Completing the square for H₆⁵⁺ as a flat double fork

Nucleus 1 (charge 1) is at (0,0,0.6); nucleus 2 (charge 1) is at (0,0,−0.6); nuclei 3,4 (charge 1) are at height z = 1.32, 0.6 from the z axis, at azimuths 0° and 180°; nuclei 5,6 (charge 1) are at height z = −1.32, 0.6 from the z axis, at azimuths 0° and 180°. They are held fixed. An electron in ℝ³, at distances r₁, …, r₆ from them, has H = −½Δ − 1/r₁ − … − 1/r₆ in atomic units. We bound its ground energy E from below by an inequality that holds point by point.

Bounds are rounded outwards (lower ones down, upper ones up), and the proved floor on W also leaves a small margin. Gaps, and the percentages of them closed, come from the printed numbers.

For any real vector field F, ‖∇ψ + Fψ‖² ≥ 0 shows that E is at least the infimum of W = V + ½div F − ½|F|², V being H's potential. With unit vectors uᵢ pointing away from the nuclei, div uᵢ = 2/rᵢ. So F = u₁ + u₂ + u₃ + u₄ + u₅ + u₆ cancels V exactly, but reaches |F| = 6 far away and proves only E ≥ −18.

The point group D₂h makes the sites within {1,2} and {3–6} equivalent. The distances are
site | to 1 | to 2 | to 3 | to 4 | to 5 | to 6
1 | 0 | 1.2 | 0.937 | 0.937 | 2.01 | 2.01
3 | 0.937 | 2.01 | 0 | 1.2 | 2.64 | 2.90

Keep those cusps but let F = Σ fᵢuᵢ weaken with tᵢ = rᵢ/(rᵢ + 1.5). Then V + ½div F = Σ [(fᵢ − Zᵢ)/rᵢ + ½uᵢ·∇fᵢ], Zᵢ being the charges. Tuning the coefficients, and then searching among round ones nearby, gives
f₁ = 1 − 1.5t₁ − 0.5t₁² + 2.5t₁t₂ + 1.5t₁(t₃+t₄) + 2.5t₁(t₅+t₆),
f₃ = 1 − 2.5t₃ − 5t₃² + t₃t₁ + 0.5t₃t₂ + t₃t₄ + t₃t₅ − t₃t₆,
and the others by symmetry. Far away every t is 1, so Σ fᵢ = 2×9.5 + 4×(−4) = 3 and W = −4.5. At some nearer points, in floating point, with W from the two rounded columns before it:
point | all tᵢ | all fᵢ | V + ½div F | ½F² | W
centroid | 0.29 0.29 0.49 0.49 0.49 0.49 | 1.86 1.86 −0.98 −0.98 −0.98 −0.98 | −3.891 | 0.000 | −3.891
midway 1–3 | 0.24 0.51 0.24 0.39 0.61 0.62 | 1.88 2.16 0.33 −0.46 −1.68 −1.61 | −3.597 | 0.229 | −3.826
midway 3–4 | 0.32 0.56 0.29 0.29 0.64 0.64 | 2.24 2.34 0.13 0.13 −1.80 −1.80 | −3.375 | 0.572 | −3.947
midway 1–5 | 0.40 0.20 0.53 0.56 0.40 0.47 | 2.05 1.70 −1.22 −1.35 −0.47 −0.87 | −3.643 | 0.646 | −4.289
midway 3–5 | 0.36 0.36 0.47 0.54 0.47 0.54 | 2.18 2.18 −0.79 −1.24 −0.79 −1.24 | −3.364 | 0.994 | −4.358
At a nucleus W stays finite, but can depend on the direction of approach: −3.86 ± 0.63 at 1 and −3.75 ± 0.44 at 3. The lowest value that a search finds is −4.509, at the distances 0.63, 1.4, 1.1, 1.1, 2.2, 2.2 from the nuclei. Points prove nothing between them, so interval arithmetic covers space, up to symmetry, with about 200000 boxes, and proves W ≥ −4.52 in all of them and beyond. Hence E ≥ −4.52.

W is concave in the coefficients, so tuning them is a convex problem. The proved floors below come from unrounded coefficients, tuned with a penalty on their size and a margin far away to spare boxes; the last column is the optimum without those, on sample points and uncertified. If ten million boxes give no proof, the penalty is raised, and the table counts only the last try. Gaps are measured from the top of −4.2563 ≤ E ≤ −4.2543, which 17 Sturmian shells give in 2.4 s.
terms in fᵢ | coefficients | E ≥ | gap/(−E) | boxes | time | optimum
tᵢ | 2 | −5.43 | 28% | 9000 | 0.3 s | −5.41
up to tᵢ² | 4 | −4.9 | 15% | 20000 | 0.2 s | −4.89
up to tᵢ⁴ | 8 | −4.78 | 12% | 1000000 | 1.8 s | −4.76
up to tᵢ², tᵢtⱼ | 12 | −4.39 | 3.2% | 1000000 | 4.4 s | −4.38
up to tᵢ³, tᵢtⱼ | 14 | −4.335 | 1.9% | 2000000 | 8.0 s | −4.332
up to tᵢ⁴, tᵢtⱼ, tᵢ²tⱼ, tᵢtⱼ² | 32 | −4.299 | 1.1% | 3000000 | 11 s | −4.265

From the optimum −4.89, two more powers of tᵢ close 20% of the gap, and the products tᵢtⱼ instead close 80%. Leaving out one product and its symmetric partners lowers the optimum −4.38 to −4.44 for t₃t₆ (2.90 apart), −4.43 for t₁t₃ (0.937 apart), −4.41 for t₁t₂ (1.2 apart) and −4.41 for t₁t₅ (2.01 apart), but widens the fourth row's optimal gap by under a fifth for t₃t₄ (1.2 apart) or t₃t₅ (2.64 apart).